An exciton in one subband of a thick well

The attraction v is the mean of 1/√(r² + z²) over a Gaussian separation z with standard deviation w = 0.1. In excitonic units the relative motion in the continuum plane has H = −½∇² + V, with V = −v. Enclose E, the third level with angular momentum m = 0.

Bounds are rounded outwards (lower ones down, upper ones up), and coefficients so as to lower each tangent and raise the parabola; even an exact value may get a small safety margin. Gaps and percentages come from the printed numbers.

Near 0, v ≈ 7.979 ln(0.2119/r), and far out v ≈ 1/r − 0.005/r³. Since V ≥ −1/r, the Coulomb level with two nodes, n = 5/2, gives E ≥ −1²/(2·2.5²) = −2/25. V is convex in 1/r, so it lies above its tangent at r = 6.4, −0.0001 − 0.9997/r. Hence E ≥ −0.0001 − 0.9997²/(2·2.5²) ≥ −0.0801. V is concave in r², so it lies below the parabola −0.05999 + 0.000032r² that touches at r = 25. Its frequency is ω = √0.000064, so E ≤ −0.05999 + 5ω ≤ −0.01998.

Some values, each from the unrounded v:
r | r·v | V | tangent | parabola
0.3 | 0.954 | −3.18 | −3.33 | −0.0600
1 | 0.995 | −0.995 | −1.00 | −0.0600
3 | 0.999 | −0.333 | −0.333 | −0.0597
5 | 1.00 | −0.200 | −0.200 | −0.0592
8 | 1.00 | −0.125 | −0.125 | −0.0579
10 | 1.00 | −0.100 | −0.100 | −0.0568
20 | 1.00 | −0.0500 | −0.0501 | −0.0472
30 | 1.00 | −0.0333 | −0.0334 | −0.0312
50 | 1.00 | −0.0200 | −0.0201 | 0.0200

Temple's E ≥ ⟨H⟩ − variance/(ρ − ⟨H⟩) needs a floor ρ under all but three levels of m = 0. The tangent at r = 12, with n = 7/2, gives −0.00001 − 0.9999²/(2·3.5²) ≥ −0.04082. That is used as ρ.

Lehmann's and Ritz's bounds from (1 + αr)exp(−αr), with a geometric sequence of α chosen afresh in each row. The moments (uncertified) are Ritz's, and the variance is that of the mixture with the highest Temple bound. Gaps are relative to the binding at the best upper bound.
functions | first α | ratio | ⟨r⟩ | ⟨v⟩ | variance | lower | upper | gap/binding | seconds, given the α
3 | 0.24 | 1.2 | 17.4 | 0.0683 | 5.2e-4 | −0.087 | −0.053 | 0.46 | 0.06
4 | 0.2 | 1.5 | 10.9 | 0.121 | 3.7e-4 | −0.082 | −0.069 | 0.17 | 0.04
5 | 0.2 | 1.5 | 10.4 | 0.139 | 3.3e-4 | −0.0806 | −0.0719 | 0.12 | 0.05
7 | 0.2 | 1.5 | 10.2 | 0.144 | 3.1e-4 | −0.0801 | −0.0741 | 0.081 | 0.06
10 | 0.06 | 2 | 10.4 | 0.142 | 1.8e-4 | −0.0761 | −0.0742 | 0.026 | 0.08
14 | 0.03 | 2 | 10.4 | 0.143 | 2.3e-5 | −0.07446 | −0.07424 | 0.0030 | 0.1
19 | 0.2 | 1.5 | 10.2 | 0.145 | 7.0e-7 | −0.074343 | −0.074322 | 2.8e-4 | 0.3

So −0.074343 ≤ E ≤ −0.074322. Half of the variance comes from r < 6.4 with three functions, and from r < 0.0013 with 19. Relative to the binding energy, the earlier lower bounds fall short of the best upper one by 7.6% (Coulomb) and 7.8% (tangent).

Some low levels:
m, level | tangent | parabola | lower | upper
0, 1 | −1.796 | −0.494 | −1.405322 | −1.405233
1, 1 | −0.2219 | −0.1247 | −0.220682 | −0.220681
0, 2 | −0.2219 | −0.0554 | −0.19686 | −0.19671
2, 1 | −0.0801 | −0.0554 | −0.079961 | −0.079957
1, 2 | −0.0801 | −0.0311 | −0.079678 | −0.079668
0, 3 | −0.0801 | −0.01998 | −0.074343 | −0.074322
So 2p lies at least 0.0238 below 2s, with which 1/r makes it degenerate. The first two s levels' upper bounds give binding energies in the ratio 7.1, against 9 for 1/r.